Anisotropic two-photon Rabi model: lowest level of a sector

A doublet (σz = ±1, σ₊ = σ₋† = |↑⟩⟨↓|) couples to an untruncated oscillator a. In units of a's quantum,
H = a†a + 0.25σz + 0.25(a²σ₊ + a†²σ₋) + 0.4(a†²σ₊ + a²σ₋).
Enclose the lowest energy E among the states that H connects to |0,↑⟩ (no quanta).

Bounds are rounded outwards (lower ones down, upper ones up). Gaps, misses and percentage errors come from the printed numbers.

a²σ₋ annihilates |0,↑⟩, and a†²σ₋ and a†²σ₊ alternately generate |0,↑⟩, |2,↓⟩, |4,↑⟩, |6,↓⟩, |8,↑⟩, …. In this chain d(n) = ⟨n|H|n⟩ and β(n) = ⟨n−1|H|n⟩², counting sites from 0.
|4j,↑⟩: d(2j) = 4j + 0.25, β(2j) = 0.16(4j)(4j−1).
|4j+2,↓⟩: d(2j+1) = (4j+2) − 0.25 = 4j + 1.75, β(2j+1) = 0.0625(4j+2)(4j+1).
Thus d = 0.25, 1.75, 4.25, 5.75, 8.25, 9.75, 12.25, 13.75, … and β = 0, 0.125, 1.92, 1.875, 8.96, 5.625, 21.12, 11.375, ….

For any weight q > 0, a link can lower the energy by at most qψ(n)² + (β/q)ψ(n−1)², by a completed square. So H ≥ diag R, with R(n) = d(n) − q(n) − β(n+1)/q(n+1) and q(0) = 0. The weights q(2j) = 0.8(4j) and q(2j+1) = 0.5(4j+2) give
R(2j) = 4j + 0.25 − 0.8(4j) − 0.125(4j+1) = 0.3j + 0.125,
R(2j+1) = 4j + 1.75 − 0.5(4j+2) − 0.2(4j+3) = 1.2j + 0.15.
So R = 0.125, 0.15, 0.425, 1.35, 0.725, … and E ≥ R(0) = 0.125.

Now keep sites 0 to 4 exact. For the tail, q(2j) = 0.625(4j) and q(2j+1) = 0.625(4j+2) give
R(2j) = 4j + 0.25 − 0.625(4j) − 0.1(4j+1) = 1.1j + 0.15,
R(2j+1) = 4j + 1.75 − 0.625(4j+2) − 0.256(4j+3) = 0.476j − 0.268.
Beyond site 4, R(n) ≥ R(5) = 0.684 ≥ x = 0.1355, so there the pivots of H − x, eliminated inwards by p(n) = d(n) − x − β(n+1)/p(n+1), are at least q(n). From q(5) = 6.25, rounding down:
p(4): 8.1145 − 5.625/6.25 → 7.2145
p(3): 5.6145 − 8.96/7.2145 → 4.3725
p(2): 4.1145 − 1.875/4.3725 → 3.6856
p(1): 1.6145 − 1.92/3.6856 → 1.0935
p(0): 0.1145 − 0.125/1.0935 → 0.0001
All are positive, so E ≥ 0.1355. The state ψ = (200, −65, 24, −7, 3) has Σψ² = 44859 and Σdψ² = 10000 + 7393.75 + 2448 + 281.75 + 74.25 = 20197.75, and the links subtract 2(13000√0.125 + 1560√1.92 + 168√1.875 + 21√8.96) ≥ 14101.3, so ⟨H⟩ ≤ (20197.75 − 14101.3)/44859 ≤ 0.136.

The coupling lowers the level by S = d(0) − E ≈ 0.114. Each row is a separate certificate, whose pivots keep more digits than the worked ones.
last site kept | lower (pivots) | upper (chain cut there) | gap/S | time
1 | 0.107 | 0.171 | 0.56 | 3 ms
2 | 0.1347 | 0.1406 | 0.052 | 4 ms
3 | 0.1348 | 0.1369 | 0.018 | 4 ms
5 | 0.135689 | 0.135741 | 4.6e-4 | 3 ms
6 | 0.1357098 | 0.1357140 | 3.7e-5 | 5 ms
8 | 0.135710752 | 0.135710842 | 7.9e-7 | 4 ms

The bound 0.125 misses by 9.4% of S, of which 75% is ⟨R⟩ − R(0) and 25% the dropped squares. Uncertified, ⟨a†a⟩ ≈ 0.249 and ⟨σz⟩ ≈ 0.811.

Second-order perturbation theory about site 0 gives 0.25 − 0.125/1.5 ≈ 0.16667, which is too high by 27% of S. Fourth order adds (0.125/1.5²)(0.125/1.5 − 1.92/4) ≈ −0.02204, and the sum, 0.14463, is too high by 7.8% of S. Without the even links (rotating-wave approximation) the lowest level is in the pair |0,↑⟩, |2,↓⟩, at 1 − √(0.75² + 0.125) ≈ 0.1708, which is too high by 31% of S.

With the couplings scaled by λ, new round weights, and the miss and S taken from each row's upper bound:
λ | bound from the least R | E | its miss/S
0.25 | 0.243750 | [0.244704, 0.244705] | 18%
0.5 | 0.22500 | [0.22768, 0.22769] | 12%
1.5 | −0.728 | [−0.286, −0.285] | 83%